Quantum Max Cut on a graph with 7 vertices and 11 edges

On 7 qubits, hᵢⱼ = (1 − SWAPᵢⱼ)/2 projects on a singlet. Bound the top eigenvalue λ of Σ hᵢⱼ over the 11 edges 1–2, 1–7, 2–3, 2–5, 2–7, 3–4, 3–7, 4–5, 5–6, 5–7, 6–7.

Bounds are rounded outwards (lower ones down, upper ones up). Percentages come from the printed bounds, and the share of λ that the matching achieves is rounded down.

Any state's score bounds λ from below. A maximum cut, {1,3,5,6} | {2,4,7}, misses 2–7, 5–6, and scores 9/2 as a product state. Singlets on the matching 1–7, 3–4, 5–6 leave 1/4 on the other edges, and score 3 + 8/4 = 5.

From above, a star of d edges has Σh ≤ (d+1)/2, so the positive parts of 2⟨h⟩ − 1 form a fractional matching. Its dual, yᵢ + yⱼ ≥ 1 with y = 1/2 on every vertex, gives λ ≤ (11 + 3.5)/2 = 7.25.

Squares of Hermitian operators are nonnegative, and expand by h² = h and {hᵢⱼ, hᵢₖ} = (hᵢⱼ + hᵢₖ − hⱼₖ)/2.
  (4 − 2(h₁₂ + h₂₃ + h₂₅) − h₂₇)² = 16 − 7(h₁₂ + h₂₃ + h₂₅) − 4h₂₇ − 2(h₁₃ + h₁₅ + h₃₅) − (h₁₇ + h₃₇ + h₅₇), weight 19
  (2 − (h₂₃ + h₃₄ + h₃₇))² = 4 − 2(h₂₃ + h₃₄ + h₃₇) − 0.5(h₂₄ + h₂₇ + h₄₇), weight 90
  (3 − 2(h₃₄ + h₄₅))² = 9 − 6(h₃₄ + h₄₅) − 2h₃₅, weight 22
  (7 − 4(h₂₅ + h₄₅) − 2h₅₆ − h₅₇)² = 49 − 26(h₂₅ + h₄₅) − 15h₅₆ − 8(h₅₇ + h₂₄) − 4(h₂₆ + h₄₆) − 2(h₂₇ + h₄₇) − h₆₇, weight 7
  (6 − 3(h₁₇ + h₃₇ + h₆₇) − h₅₇)² = 36 − 16.5(h₁₇ + h₃₇ + h₆₇) − 6.5h₅₇ − 4.5(h₁₃ + h₁₆ + h₃₆) − 1.5(h₁₅ + h₃₅ + h₅₆), weight 7
  (3 − 2(h₁₂ + h₁₇ + h₂₇))² = 9 − 6(h₁₂ + h₁₇ + h₂₇), weight 30
  (3 − 2(h₅₆ + h₅₇ + h₆₇))² = 9 − 6(h₅₆ + h₅₇ + h₆₇), weight 32
The weighted sum is ≥ 0, with constant 19×16 + 90×4 + 22×9 + 7×49 + 7×36 + 30×9 + 32×9 = 2015. Dropping non-edges, each coefficient of −h should reach 314:
  1–2: 19×7 + 30×6 = 313, short by 1
  1–7: 19×1 + 7×16.5 + 30×6 = 314.5
  2–3: 19×7 + 90×2 = 313, short by 1
  2–5: 19×7 + 7×26 = 315
  2–7: 19×4 + 90×0.5 + 7×2 + 30×6 = 315
  3–4: 90×2 + 22×6 = 312, short by 2
  3–7: 19×1 + 90×2 + 7×16.5 = 314.5
  4–5: 22×6 + 7×26 = 314
  5–6: 7×15 + 7×1.5 + 32×6 = 307.5, short by 6.5
  5–7: 19×1 + 7×8 + 7×6.5 + 32×6 = 312.5, short by 1.5
  6–7: 7×1 + 7×16.5 + 32×6 = 314.5
Since h ≤ 1, λ ≤ (2015 + 12)/314 < 6.4555.

Diagonalization certifies 6.05930 ≤ λ ≤ 6.05931. Measured from the lower end, the stars are 20% off and these squares 6.5%. At level k of a hierarchy, a semidefinite program finds the best sum of squares of degree-k polynomials in Paulis or swaps:
  Pauli level 1 (21 moments): λ ≤ 8.3252, 37% off
  swap level 1 (126 moments): λ ≤ 6.1182, 0.97% off
  Pauli level 2 (126 moments): λ ≤ 6.0700, 0.18% off
  swap level 2 (231 moments, 2 s): λ ≤ 6.05931, <0.001% off

Uncertified ⟨h⟩ at swap level 1 (in brackets, the top eigenstate): 0.65 (0.63) on 1–2, 0.71 (0.73) on 1–7, 0.64 (0.65) on 2–3, 0.65 (0.65) on 2–5, 0.09 (0.07) on 2–7, 0.73 (0.70) on 3–4, 0.56 (0.56) on 3–7, 0.71 (0.74) on 4–5, 0.44 (0.36) on 5–6, 0.43 (0.48) on 5–7, 0.51 (0.49) on 6–7. The relaxation puts 7.590 on the 21 pairs within {1…7}, where a total spin ≥ 1/2 allows (7 − 1)(7 + 3)/8 = 7.5. That constraint alone gives 6.1008, closing 30% of the gap.

Total spin 7/2 scores 0. For each lower total spin S, the top eigenvalue, and its bound from swap level 1 with ⟨hS²⟩ = S(S+1)⟨h⟩ imposed:
  S = 5/2, irrep [6,1], dimension 7 − 1 = 6: 3.113; bound 3.114
  S = 3/2, irrep [5,2], dimension 21 − 7 = 14: 5.090; bound 5.108
  S = 1/2, irrep [4,3], dimension 35 − 21 = 14: 6.059; bound 6.083
Only S = 1/2 has a bound reaching λ.

By the printed squares alone, the matching achieves 5/6.4555 ≥ 77.4% of λ.